Four neutrons in the 0h11/2 shell with a delta force: bounds on the lowest I = 5 level

Four neutrons occupy one j = 11/2 orbit, a finite basis of 12 states, as in the simplest model of ¹²⁴Sn on a ¹²⁰Sn core. In MeV,
H = −2 n₀ − 0.49 n₂ − 0.26 n₄ − 0.16 n₆ − 0.11 n₈ − 0.06 n₁₀,
where n_J counts the pairs of angular momentum J = 0, 2, …, 10. The pair energies are those of an attractive contact force, scaled and rounded. Bound E, the lowest of the two levels with total spin I = 5.

Bounds are rounded outwards (lower ones down, upper ones up), and the certificate's collected terms down. Gaps and percentages come from the printed numbers.

⟨H⟩ depends only on the mean n_J ≥ 0, so minimizing it under any conditions that every state obeys bounds E from below. There are 4·3/2 = 6 pairs, so E ≥ 6·(−2) = −12. Written as a sum over pairs, I² fixes X = 6 n₂ + 20 n₄ + 42 n₆ + 72 n₈ + 110 n₁₀ at I(I + 1) + 4·2·j(j + 1) = 30 + 286 = 316. These sum rules give −6.43, at n₀ = 172/55 and n₁₀ = 158/55.

The square of the rank-k multipole operator (k = 2, …, 11) can't be negative. Recoupled into pairs, it is G_k = 4 + 2 Σ R_k(J) n_J ≥ 0, with R_k(J) = −12{11/2 11/2 J; 11/2 11/2 k} (a 6j symbol). With v particles unpaired (the seniority), the quasi-spin Casimir gives n₀ = (4 − v)(10 − v)/24. Only v = 4 occurs here, so n₀ = 0.

Of these 11 inequalities the minimum violates six. Each step imposes the violated one that raises the bound most. Only the closest runners-up are named, and bounds come from the unrounded minima.
1. Imposing n₀ ≤ 0 gives E ≥ −1.79, at n₂ = 43/13 and n₁₀ = 35/13. In its place, G₃ (which was −4.7) would give −4.33, G₁₁ (which was −2.3) would give −4.40 and G₅ (which was −4.2) would give −4.66.
2. G₃ = 4 − (6006 n₀ + 3198 n₂ − 1058 n₄ − 2730 n₆ + 294 n₈ + 2574 n₁₀)/3003 is −1.83 there. Imposing G₃ ≥ 0 gives E ≥ −1.61, at n₂ = 75/28, n₆ ≈ 0.962 and n₁₀ ≈ 2.36.
Now all 11 hold. For a certificate, subtract the conditions with rounded multipliers, collect terms, and give all 6 pairs the lowest coefficient:
H ≥ H − 1.4 (−n₀) − 0.0952 G₃ − 0.00394 (X − 316)
≥ 0.864 − 0.410 n₀ − 0.413 n₂ − 0.373 n₄ − 0.413 n₆ − 0.385 n₈ − 0.412 n₁₀
≥ 0.864 − 6·0.413 ≥ −1.62. The unrounded certificate, which isn't printed, proves the stronger −1.61.
Leaving out one group at a time, the linear program falls to −3.77 without seniority and to −1.79 without the odd-rank G_k, and can spare the even-rank G_k.

Trial states in this sector bound E from above. One of greatest G₂, with n_J ≈ 0, 0.90, 1.52, 0.65, 1.81, 1.11, gives E ≤ −1.20. The best I = 5 vector in 23 determinants (20 ms), with n_J ≈ 0, 0.96, 1.33, 0.88, 1.71, 1.12, gives E ≤ −1.21. The best vector's excess of 0.41 MeV over −1.62 comes from the certificate's terms (multiplier times value in the unrounded state), led by 0.0952·3.12 for G₃ (72%), 0.04·1.33 for n₄ (13%) and 0.028·1.71 for n₈ (12%). The other 3% is rounding and smaller terms.

For O of the form a†a†a† (T1) or a†a†a (T2), the three-body terms of O†O + OO† ≥ 0 cancel, which leaves 28 matrix conditions on the n_J, of size ≤ 6. Step 2 violates ten, above all T2 at rank 5/2. That one implies −48 n₀ − 60 n₂ + 225 n₄ + 48 n₆ + 58 n₈ − 29 n₁₀ ≥ 0, where step 2 has −183, and this cut alone gives −1.58. With all 28, a minimum (uncertified) has n_J ≈ 0, 2.08, 0.65, 0.89, 0.22, 2.16.
conditions | E ≥ | gap | time
sum rules | −6.43 | 269% | <1 ms
linear program | −1.61 | 21% | <1 ms
+ T1 | −1.61 | 21% | 20 ms
+ T2 | −1.49 | 14% | 60 ms
Gaps to the upper bound are shares of the 1.94 MeV spread of the pair energies. So −1.49 ≤ E ≤ −1.21 MeV, with the lower bound from the T2 row, whose own certificate isn't printed.

Adding ⟨H⟩ ≤ −1.21 and extremizing each n_J encloses its mean in the true lowest state.
J | linear program | + T1, T2
0 | 0.00 to 0.00 | 0.00 to 0.00
2 | 0.50 to 2.68 | 0.64 to 2.10
4 | 0.00 to 3.08 | 0.10 to 2.56
6 | 0.00 to 3.16 | 0.00 to 2.89
8 | 0.00 to 4.25 | 0.00 to 3.68
10 | 0.00 to 2.52 | 0.16 to 2.25
An average state has n₂ = 5/11, so the lowest one has at least 1.4 times as many J = 2 pairs.